Ising model on the Shastry–Sutherland lattice, with J₁, J₂, J₃, J₄ and J₅

The infinite Shastry–Sutherland lattice has sites (1,−2), (−2,−1), (2,1), (−1,2), repeated with periods (6,0) and (0,6), with metric R² = x² + y². Each site has a spin σ = ±1, and H = Σ J σᵢσⱼ, counting each pair once, with couplings labelled by symmetry class.

class | R² | example | pairs per site
1 | 8 | (4,−1) to (2,1) | 1/2
2 | 10 | (2,1) to (−1,2) | 2
3 | 20 | (−2,−1) to (2,1) | 1
4 | 32 | (1,−2) to (5,2) | 1/2
5 | 34 | (1,−2) to (−4,1) | 2

Bound the ground-state energy per site, E₀, for (J₁, J₂, J₃, J₄, J₅) = (3, 2, 1, −1, −1), (4, −3, 1, 1, 1), (−3, 1, 1, 3, 1), (10, 4, −3, −3, −2), (−6, 4, 4, 2, −3), (6, −2, 1, −1, 1), (−20, −6, 2, 1, 4) and (4, 4, −4, 1, −2).

With spatial averages C = ⟨σᵢσⱼ⟩, the energy per site is E = (1/2)J₁C₁ + 2J₂C₂ + J₃C₃ + (1/2)J₄C₄ + 2J₅C₅. An inequality that holds in every state of a small cluster can be averaged over all the cluster's symmetry images. That makes it a linear constraint on these moments in any configuration, periodic or not. Below, a, b, c, … are the values on a cluster's sites, in order, and brackets give the classes of their pairs. Each step adds a constraint that the last optimum violates, and minimizes E again. The steps were picked from a wider search, with the final certificate known.

For (3, 2, 1, −1, −1), E = (3/2)C₁ + 4C₂ + C₃ − (1/2)C₄ − 2C₅. Term by term, E ≥ −9 at the moments (C₁, C₂, C₃, C₄, C₅) = (−1, −1, −1, 1, 1).
On the triangle a (2,1), b (−1,2), c (1,4) [bc in class 1; ab, ac in 2], ⟨(a+b+c)²⟩ = 3 + 2C₁ + 4C₂ ≥ 1, as the sum is odd, so L₁ = 1 + C₁ + 2C₂ ≥ 0. It was −2 at the last optimum; now linear programming gives E ≥ −6 at (1, −1, −1, 1, 1).
On the right triangle a (1,−2), b (2,1), c (−1,2) [ab, bc in 2; ac in 3], (a+b+c)² ≥ 1 gives L₂ = 1 + 2C₂ + C₃ ≥ 0. It was −2; now E ≥ −5 at (−1, 0, −1, 1, 1).
On (4,−1), (−1,2), (1,4) [bc in 1; ab, ac in 5], (b+c−a)² ≥ 1 gives L₃ = 1 + C₁ − 2C₅ ≥ 0. It was −2; now E ≥ −4 at (1, −1, 1, 1, 1).
On (−2,−1), (2,1), (1,4) [bc in 2; ab in 3; ac in 5], (b+c−a)² ≥ 1 gives L₄ = 1 + C₂ − C₃ − C₅ ≥ 0. It was −2; now E ≥ −7/2 at (0, −1/2, 0, 1, 1/2).
The certificate is E + 7/2 = (5/8)L₁ + (5/4)L₂ + (7/8)L₃ + (1/4)L₄ + (1/2)(1 − C₄), in which no term is negative. From above, a search of periodic cells suggests σ = −1 only where x − y ≡ 1, 3 mod 8 (16-site cell). Per cell 4 of 8, 24 of 32, 8 of 16, 0 of 8 and 8 of 32 pairs are antiparallel, which matches the optimum, so E₀ = −7/2.
Relative to the ordering energy (a uniformly random configuration’s energy minus this one’s), 7/2, the gap went 157%, 71%, 43%, 14%, 0, and dropping one constraint reopens it to 24% (L₁), 71% (L₂), 43% (L₃) or 14% (L₄). For general couplings the multipliers are (3J₁ + 2J₂ − 2J₃ + 6J₅)/8 on L₁, (2J₂ + 2J₃ − J₁ − 2J₅)/4 on L₂, (J₁ − 2J₂ + 2J₃ − 6J₅)/8 on L₃, (2J₂ − J₁ − 2J₃ − 2J₅)/4 on L₄ and −J₄/2 on (1 − C₄). Varying J₂ alone, the proof holds for 3/2 ≤ J₂ ≤ 11/2. Above 11/2 the structure is beaten by σ = −1 only where x ≡ 1 mod 2 (4-site cell), with moments (1, −1, 1, 1, −1).

For (4, −3, 1, 1, 1), E = 2C₁ − 6C₂ + C₃ + (1/2)C₄ + 2C₅. With L₁ to L₄, E ≥ −23/2 at (−1, 1, −1, −1, −1).
On the sites of L₁, (b+c−a)² ≥ 1 gives L₅ = 1 + C₁ − 2C₂ ≥ 0. It was −2; now E ≥ −15/2 at (1, 1, −1, −1, −1).
On the sites of L₂, (a−b+c)² ≥ 1 gives L₆ = 1 − 2C₂ + C₃ ≥ 0. It was −2; now E ≥ −11/2 at (−1, 0, −1, −1, −1).
On the sites of L₃, (a+b+c)² ≥ 1 gives L₇ = 1 + C₁ + 2C₅ ≥ 0. It was −2, but (1, 1, 1, −1, −1) still reaches −11/2.
On (4,−1), (2,1), (−1,2) [ab in 1; bc in 2; ac in 5], (a−b+c)² ≥ 1 gives L₈ = 1 − C₁ − C₂ + C₅ ≥ 0. It was −2; now E ≥ −9/2 at (0, 1/2, 0, −1, −1/2).
On (1,−2), (2,1), (5,2) [ab, bc in 2; ac in 4], (a−b+c)² ≥ 1 gives L₉ = 1 − 2C₂ + C₄ ≥ 0. It was −1; now E ≥ −4 at (0, 1/2, 0, 0, −1/2).
The certificate is E + 4 = (11/8)L₅ + L₆ + (7/8)L₇ + (1/4)L₈ + (1/2)L₉. Take σ = −1 only where y ≡ 1, 2, 10, 11 mod 12 (8-site cell). Per cell 2 of 4, 4 of 16, 4 of 8, 2 of 4 and 12 of 16 pairs are antiparallel, which matches the optimum, so E₀ = −4.
Relative to the ordering energy, 4, the gap went 188%, 88%, 38%, 38%, 13%, 0, and dropping one constraint reopens it to 63% (L₅), 25% (L₆), 38% (L₇), 13% (L₈) or 13% (L₉). As C₄ = −(3/4)L₅ + (1/4)L₇ − (1/2)L₈ + L₉, any configuration within ε of E₀ has −2ε ≤ C₄ ≤ 2ε.

For (−3, 1, 1, 3, 1), E = −(3/2)C₁ + 2C₂ + C₃ + (3/2)C₄ + 2C₅. With L₁ to L₉, E ≥ −6 at (1, −1, 1, −1, −1).
On the sites of L₉, (a+b+c)² ≥ 1 gives L₁₀ = 1 + 2C₂ + C₄ ≥ 0. It was −2; now E ≥ −13/3 at (1/3, 0, −1, −1, −2/3).
On the sites of L₄, (a+b+c)² ≥ 1 gives L₁₁ = 1 + C₂ + C₃ + C₅ ≥ 0. It was −2/3; now E ≥ −4 at (1, 0, −1, −1, 0).
On a (−1,2), b (1,4), c (5,2), d (1,−2) [ab in 1; bc, da in 3; cd in 4], one of a = b, b ≠ c, c ≠ d, d ≠ a must fail. Their failure rates obey (1 − C₁)/2 + 2(1 + C₃)/2 + (1 + C₄)/2 ≥ 1, or L₁₂ = 2 − C₁ + 2C₃ + C₄ ≥ 0. It was −2; now E ≥ −11/3 at (1, −1/3, −1/3, −1/3, −1/3).
The certificate is E + 11/3 = (4/3)L₈ + (4/3)L₁₀ + (2/3)L₁₁ + (1/6)L₁₂. Take σ = −1 only where y ≡ 1, 2, 4 mod 9 (12-site cell). Per cell 2 of 6, 12 of 24, 8 of 12, 6 of 6 and 20 of 24 pairs are antiparallel, and the moments are (1/3, 0, −1/3, −1, −2/3), so E₀ = −11/3.
Relative to the ordering energy, 11/3, the gap went 64%, 18%, 9.1%, 0, and dropping one constraint reopens it to 36% (L₈), 64% (L₁₀), 9.1% (L₁₁) or 9.1% (L₁₂). The simpler choice of σ = −1 only where x ≡ 1 mod 2 (4-site cell) has moments (1, −1, 1, 1, −1), so the certificate's nonzero term is L₁₂ = 4, and it lies (1/6)·4 = 2/3 above the lower bound.

For (10, 4, −3, −3, −2), E = 5C₁ + 8C₂ − 3C₃ − (3/2)C₄ − 4C₅. With L₁ to L₁₂, E ≥ −19/2 at (−1, 0, 1, 1, 0).
On a (−1,2), b (1,−2), c (5,2), d (1,4) [da in 1; ab, cd in 3; bc in 4], one of a = b, b = c, c = d, d ≠ a must fail. Their failure rates obey 2(1 − C₃)/2 + (1 − C₄)/2 + (1 + C₁)/2 ≥ 1, or L₁₃ = 2 + C₁ − 2C₃ − C₄ ≥ 0. It was −2; now E ≥ −49/6 at (−1/3, −1/3, 1/3, 1, 1/3).
The certificate is E + 49/6 = (19/6)L₁ + (7/6)L₃ + (5/3)L₄ + (2/3)L₁₃ + (5/6)(1 − C₄). Take σ = −1 only where y ≡ 1, 5 mod 9 (12-site cell). Per cell 4 of 6, 16 of 24, 4 of 12, 0 of 6 and 8 of 24 pairs are antiparallel, which matches the optimum, so E₀ = −49/6.
Relative to the ordering energy, 49/6, the gap went 16%, 0, and dropping one constraint reopens it to 45% (L₁), 29% (L₃), 41% (L₄) or 16% (L₁₃). For general couplings the multipliers are (J₁ + 4J₂ + J₃ + 2J₅)/6 on L₁, (J₁ − 2J₂ + J₃ − 4J₅)/6 on L₃, (2J₂ − J₁ − J₃ − 2J₅)/3 on L₄, (J₁ − 2J₂ − 2J₃ + 2J₅)/6 on L₁₃ and (2J₂ + 2J₃ − J₁ − 3J₄ − 2J₅)/6 on (1 − C₄). Varying J₄ alone, the proof holds for J₄ ≤ −4/3. Above −4/3 the structure is beaten by σ = −1 only where 3x − y ≡ 1, 11 mod 12 (8-site cell), with moments (−1, 0, 1, −1, 0).

For (−6, 4, 4, 2, −3), E = −3C₁ + 8C₂ + 4C₃ + C₄ − 6C₅. With L₁ to L₁₃, E ≥ −40/3 at (1, −1/3, −1/3, −1/3, 1).
On the sites of L₈, (b+c−a)² ≥ 1 gives L₁₄ = 1 − C₁ + C₂ − C₅ ≥ 0. It was −4/3; now E ≥ −44/5 at (1/5, −1/5, −3/5, −3/5, 3/5).
On a (1,−2), b (−2,−1), c (−4,1), d (2,1), e (−1,2), f (1,4), add these lines, whose means follow the arrows:
  −ef → −C₁
  ab + ad + be + de − df → 3C₂
  ae + bd → 2C₃
  −(ac + bf + cf) → −3C₅
Over 2⁶ states the least sum is −3, so L₁₅ = 3 − C₁ + 3C₂ + 2C₃ − 3C₅ ≥ 0. It was −4/5; now E ≥ −15/2 at (1/2, −1/4, −1/2, −1/2, 1/4).
On a (1,−2), b (−2,−1), c (4,−1), d (2,1), e (−1,2), f (5,2), add:
  −cd → −C₁
  ab + ad + be + de − ac → 3C₂
  2ae + bd → 3C₃
  af → C₄
  −ce → −C₅
  ef − bc → 0, in a further class 6, with R² = 36
Over 2⁶ states the least sum is −3, so L₁₆ = 3 − C₁ + 3C₂ + 3C₃ + C₄ − C₅ ≥ 0. It was −1/2; now E ≥ −22/3 at (1/3, −1/3, −1/3, −1/3, 1/3).
The certificate is E + 22/3 = (2/3)L₁₀ + (7/6)L₁₄ + (3/2)L₁₅ + (1/3)L₁₆. Take σ = −1 only where y ≡ 1, 4, 11, 14, 16, 17 mod 18 (12-site cell). Per cell 2 of 6, 12 of 24, 8 of 12, 6 of 6 and 4 of 24 pairs are antiparallel, and the moments are (1/3, 0, −1/3, −1, 2/3), so E₀ = −22/3.
Relative to the ordering energy, 22/3, the gap went 82%, 20%, 2.3%, 0, and dropping one constraint reopens it to 9.1% (L₁₀), 9.1% (L₁₄), 9.1% (L₁₅) or 2.3% (L₁₆). The simpler choice of σ = −1 only where y ≡ 1, 4, 8, 11 mod 12 (8-site cell) has moments (0, −1/2, 0, 0, 1/2), so the certificate's nonzero term is L₁₆ = 1, and it lies (1/3)·1 = 1/3 above the lower bound.

For (6, −2, 1, −1, 1), E = 3C₁ − 4C₂ + C₃ − (1/2)C₄ + 2C₅. With L₁ to L₁₆, E ≥ −9/2 at (−1, 0, −1, 1, 0).
On a (1,−2), b (5,2), c (1,4), d (−1,2) [cd in 1; bc, da in 3; ab in 4], one of a = b, b ≠ c, c ≠ d, d ≠ a must fail. Their failure rates obey (1 − C₄)/2 + 2(1 + C₃)/2 + (1 + C₁)/2 ≥ 1, or L₁₇ = 2 + C₁ + 2C₃ − C₄ ≥ 0. It was −2; now E ≥ −23/6 at (−1/3, 1/3, −1/3, 1, −1/3).
On a (2,−5), b (1,−2), c (4,−1), d (2,1), e (−1,2), f (5,2) [cd in 1; ab, bc, bd, cf, de, df in 2; ac, be in 3; bf in 4; ce in 5; ad, ef in 6; ae, af in a further class 7, with R² = 58], ⟨(a−2b+c+d−e+f)²⟩ = 9 + 2C₁ − 10C₂ + 6C₃ − 4C₄ − 2C₅ ≥ 1, so L₁₈ = 4 + C₁ − 5C₂ + 3C₃ − 2C₄ − C₅ ≥ 0. It was −2/3; now E ≥ −15/4 at (−1/2, 1/4, −1/2, 1/2, −1/4).
On (1,−2), (−1,2), (5,2) [ab in 3; ac in 4; bc in 6], (a+b−c)² ≥ 1 gives 1 + C₃ − C₄ − C₆ ≥ 0. On a (1,−2), b (−2,−1), c (2,1), d (−1,2), e (1,4) [de in 1; ab, ac, bd, cd, ce in 2; ad, bc in 3; be in 5; ae in 6], ⟨(a−b−c+d+e)²⟩ = 5 + 2C₁ − 10C₂ + 4C₃ − 2C₅ + 2C₆ ≥ 1, so 2 + C₁ − 5C₂ + 2C₃ − C₅ + C₆ ≥ 0. Adding these two cancels C₆ and leaves L₁₉ = 3 + C₁ − 5C₂ + 3C₃ − C₄ − C₅ ≥ 0. It was −1/2; now E ≥ −37/10 at (−3/5, 1/5, −1/5, 1, −1/5).
The certificate is E + 37/10 = (3/2)L₅ + (11/10)L₇ + (1/5)L₁₇ + (1/5)L₁₉ + (1/10)(1 − C₄). Take σ = +1 only where 4x + 3y ≡ 1, 5, 8, 10, 14, 16, 19, 23 mod 30 (20-site cell). Per cell 8 of 10, 16 of 40, 12 of 20, 0 of 10 and 24 of 40 pairs are antiparallel, which matches the optimum, so E₀ = −37/10.
Relative to the ordering energy, 37/10, the gap went 22%, 3.6%, 1.4%, 0, and dropping one constraint reopens it to 38% (L₅), 49% (L₇), 3.6% (L₁₇) or 1.4% (L₁₉). As C₂ = 1/5 − (1/10)L₇ + (3/10)L₁₇ − (1/5)L₁₉ − (1/10)(1 − C₄), any configuration within ε of E₀ has 1/5 − ε ≤ C₂ ≤ 1/5 + (3/2)ε.

For (−20, −6, 2, 1, 4), E = −10C₁ − 12C₂ + 2C₃ + (1/2)C₄ + 8C₅. With L₁ to L₁₉, E ≥ −73/6 at (1, 1/3, −1/3, −1/3, 1/3).
On a (1,−2), b (−2,−1), c (2,1), d (−1,2), e (5,2), f (1,4), g (−2,5), add:
  −2df → −2C₁
  −2(ab + ac + ce + cf) → −8C₂
  2(ad + bc + ef) → 6C₃
  3ae → 3C₄
  −2bf → −2C₅
  ag + eg − 2be → 0, in class 7
Over 2⁷ states the least sum is −7, so L₂₀ = 7 − 2C₁ − 8C₂ + 6C₃ + 3C₄ − 2C₅ ≥ 0. It was −4/3; now E ≥ −12 at (1, 1/2, 0, 0, 1/2).
The certificate is E + 12 = (5/4)L₆ + (33/4)L₈ + (1/8)L₉ + (1/8)L₂₀ + (3/2)(1 − C₁). Take σ = −1 only where x − y ≡ 1, 3, 5, 7, 9, 11 mod 24 (16-site cell). Per cell 0 of 8, 8 of 32, 8 of 16, 4 of 8 and 8 of 32 pairs are antiparallel, which matches the optimum, so E₀ = −12.
Relative to the ordering energy, 12, the gap went 1.4%, 0, and dropping one constraint reopens it to 2.3% (L₆), 129% (L₈), 1.4% (L₉) or 1.4% (L₂₀). The simpler choice of σ = +1 everywhere has moments (1, 1, 1, 1, 1), so the certificate's nonzero term is L₂₀ = 4, and it lies (1/8)·4 = 1/2 above the lower bound.

For (4, 4, −4, 1, −2), E = 2C₁ + 8C₂ − 4C₃ + (1/2)C₄ − 4C₅. With L₁ to L₂₀, E ≥ −13/2 at (−1, 0, 1, −1, 0).
The certificate is E + 13/2 = 2L₁ + 4L₄ + (1/2)(1 + C₄). Take σ = −1 only where 3x − y ≡ 1, 11 mod 12 (8-site cell). Per cell 4 of 4, 8 of 16, 0 of 8, 4 of 4 and 8 of 16 pairs are antiparallel, which matches the optimum, so E₀ = −13/2.
Relative to the ordering energy, 13/2, dropping one constraint reopens the gap to 31% (L₁) or 54% (L₄). The simpler choice of σ = −1 only where x ≡ 1 mod 2 (4-site cell) has moments (1, −1, 1, 1, −1), so the certificate's nonzero term is 1 + C₄ = 2, and it lies (1/2)·2 = 1 above the lower bound.

The searches whose results were kept took 0.8 s.